When does a Dirac level dive? Critical couplings of the well 1/r^(2/3) in two dimensions

In the continuum in two dimensions (ħ = c = 1, unit mass), the radial Dirac equations are G′ + κG/r = (1 + E − V)F and F′ − κF/r = (1 − E + V)G. Here V = −ζf, with f = 1/r^(2/3). For κ = −1/2, 1/2 and −3/2, bound the ζ at which the lowest level reaches the lower continuum, E = −1. Errors are relative to that ζ.

Bounds are rounded outwards (lower ones down, upper ones up). Errors come from the printed numbers.

At E = −1, eliminating F leaves the form ∫[(G′ + κG/r)²/(ζf) + (2 − ζf)G²] dr, which is positive until the level dives. Completing the square with any y(r) gives ζ ≥ inf L, where L = (2 + y′ − 2κy/r)/((1 + y²)f). Setting the form to zero for a trial G, with averages in G², gives ζ ≤ (1 + √(1 + PK))/P, with P = ⟨f⟩ and K = ⟨(G′/G + κ/r)²/f⟩. From a simple start, and with coefficients from convex optimization, each step adds the term that does best and can be rounded and proved in interval arithmetic, with near ties going to the shorter formula. A few of the others, picked by rank, are compared with it, using unrounded and uncertified optima. The tables give L at a few radii, the lower bound's error, and the time to round and prove it. Errors are measured from the middle of a validated node count's interval.

Take κ = −1/2.
1. With y = 0.7, L = (2 + 0.7/r)/(1.49f) ≥ 1.25, tightest at r ≈ 0.18.
2. Adding ln(1 + 10r) removes 90% of the error. That gain would be 92% as large with 1/(0.5 + r) and 52% with e^(−10r). With y = 0.33 + 0.326 ln(1 + 10r), y′ + y/r = 0.33/r + 0.326(ln(1 + 10r)/r + 10/(1 + 10r)) and L ≥ 1.5, tightest at r ≈ 0.047 and 0.51.
3. Adding 1/(0.01 + r) removes 53% of the error. That gain would be 67% as large with r/(0.0001 + r²) and 25% with √r. With y = 0.33 + 0.316 ln(1 + 10r) − 0.00217/(0.01 + r), y′ + y/r = 0.33/r + 0.316(ln(1 + 10r)/r + 10/(1 + 10r)) − 0.217/(r(1 + 100r)²) and L ≥ 1.514, tightest at r ≈ 0.043 and 0.44.
4. Adding r e^(−2r) removes 72% of the error. That gain would be 96% as large with r/(0.25 + r²) and 8.1% with r/(0.1 + r). With y = 0.333 + 0.355 ln(1 + 10r) − 0.0022/(0.01 + r) − 0.302r e^(−2r), y′ + y/r = 0.333/r + 0.355(ln(1 + 10r)/r + 10/(1 + 10r)) − 0.22/(r(1 + 100r)²) + 0.604(r − 1)e^(−2r) and L ≥ 1.5229, tightest at r ≈ 0.054, 0.34 and 1.1.
A node count gives 1.52628 < ζ < 1.52629.
step | L(0.006) | L(0.062) | L(0.23) | L(0.64) | L(2) | error | time
1 | 2.63 | 1.40 | 1.27 | 1.54 | 2.50 | 18% | 10 ms
2 | 1.861 | 1.503 | 1.513 | 1.502 | 1.626 | 1.7% | 50 ms
3 | 1.545 | 1.517 | 1.522 | 1.520 | 1.665 | 0.80% | 0.1 s
4 | 1.5589 | 1.5232 | 1.5241 | 1.5244 | 1.5458 | 0.22% | 0.2 s
G = √r e^(−2.4r) has P ≈ 2.54099 and K = ⟨2.4²/f⟩ ≈ 3.04562, so ζ ≤ 1.557 (2.0%). G = √r e^(−2.9√r) has P ≈ 2.61316 and K = ⟨(1.45/√r)²/f⟩ ≈ 3.14263, so ζ ≤ 1.545 (1.2%).

Take κ = 1/2.
1. With y = −0.7, L = (2 + 0.7/r)/(1.49f) ≥ 1.25, tightest at r ≈ 0.17.
2. Adding ln(1 + 50r) removes 87% of the error. That gain would be 92% as large with 1/(0.2 + r). With y = −1.8 + 0.55 ln(1 + 50r), y′ − y/r = 1.8/r + 0.55(50/(1 + 50r) − ln(1 + 50r)/r) and L ≥ 1.906, tightest at r ≈ 0.12.
3. Adding r/(0.01 + r) removes 90% of the error. That gain would be 83% as large with 1/(0.02 + r). With y = −4.02 + 0.509 ln(1 + 50r) + 2.358r/(0.01 + r), y′ − y/r = 4.02/r + 0.509(50/(1 + 50r) − ln(1 + 50r)/r) − 2.358r/(0.01 + r)² and L ≥ 1.9907, tightest at r ≈ 0.015, 0.091 and 0.56.
A node count gives 1.99999 < ζ < 2.00001.
step | L(0.004) | L(0.045) | L(0.19) | L(0.6) | L(2) | error | time
1 | 2.99 | 1.49 | 1.26 | 1.51 | 2.50 | 38% | 9 ms
2 | 2.915 | 1.961 | 1.916 | 1.933 | 1.955 | 4.7% | 50 ms
3 | 2.0813 | 1.9926 | 1.9934 | 1.9914 | 2.0933 | 0.47% | 0.1 s
G = r^(3/2) e^(−3.9r) has P ≈ 1.82111 and K = ⟨(2/r − 3.9)²/f⟩ ≈ 4.31002, so ζ ≤ 2.19 (9.5%). G = r e^(−4.1√r) has P ≈ 2.02718 and K = ⟨(1.5/r − 2.05/√r)²/f⟩ ≈ 4.13217, so ζ ≤ 2.0039 (0.20%).

Take κ = −3/2.
1. With y = 0.7, L = (2 + 2.1/r)/(1.49f) ≥ 2.62, tightest at r ≈ 0.52.
2. Adding 1/(1 + r) removes 93% of the error. That gain would be 99% as large with ln(1 + 2r). With y = 1.32 − 0.973/(1 + r), y′ + 3y/r = 3.96/r − 0.973(3 + 2r)/(r(1 + r)²) and L ≥ 2.798, tightest at r ≈ 0.24 and 0.94.
3. Adding r e^(−5r) removes 68% of the error. That gain would be 87% as large with r/√(1 + r²). With y = 1.41 − 1.1483/(1 + r) + 0.58r e^(−5r), y′ + 3y/r = 4.23/r − 1.1483(3 + 2r)/(r(1 + r)²) + 0.58(4 − 5r)e^(−5r) and L ≥ 2.8072, tightest at r ≈ 0.39 and 1.3.
A node count gives 2.81144 < ζ < 2.81145.
step | L(0.09) | L(0.27) | L(0.59) | L(1.1) | L(2) | error | time
1 | 3.41 | 2.74 | 2.62 | 2.80 | 3.25 | 6.8% | 8 ms
2 | 2.898 | 2.800 | 2.804 | 2.801 | 2.871 | 0.48% | 60 ms
3 | 2.8179 | 2.8086 | 2.8097 | 2.8083 | 2.8332 | 0.15% | 0.1 s
G = r^(3/2) e^(−2.7r) has P ≈ 1.42518 and K = ⟨2.7²/f⟩ ≈ 5.80722, so ζ ≤ 2.839 (0.98%). G = r² e^(−5.7√r) has P ≈ 1.40588 and K = ⟨(0.5/r − 2.85/√r)²/f⟩ ≈ 5.49835, so ζ ≤ 2.8130 (0.055%).

The local and trial bounds alone prove that κ = −1/2 dives before κ = 1/2, and prove that κ = 1/2 dives before κ = −3/2.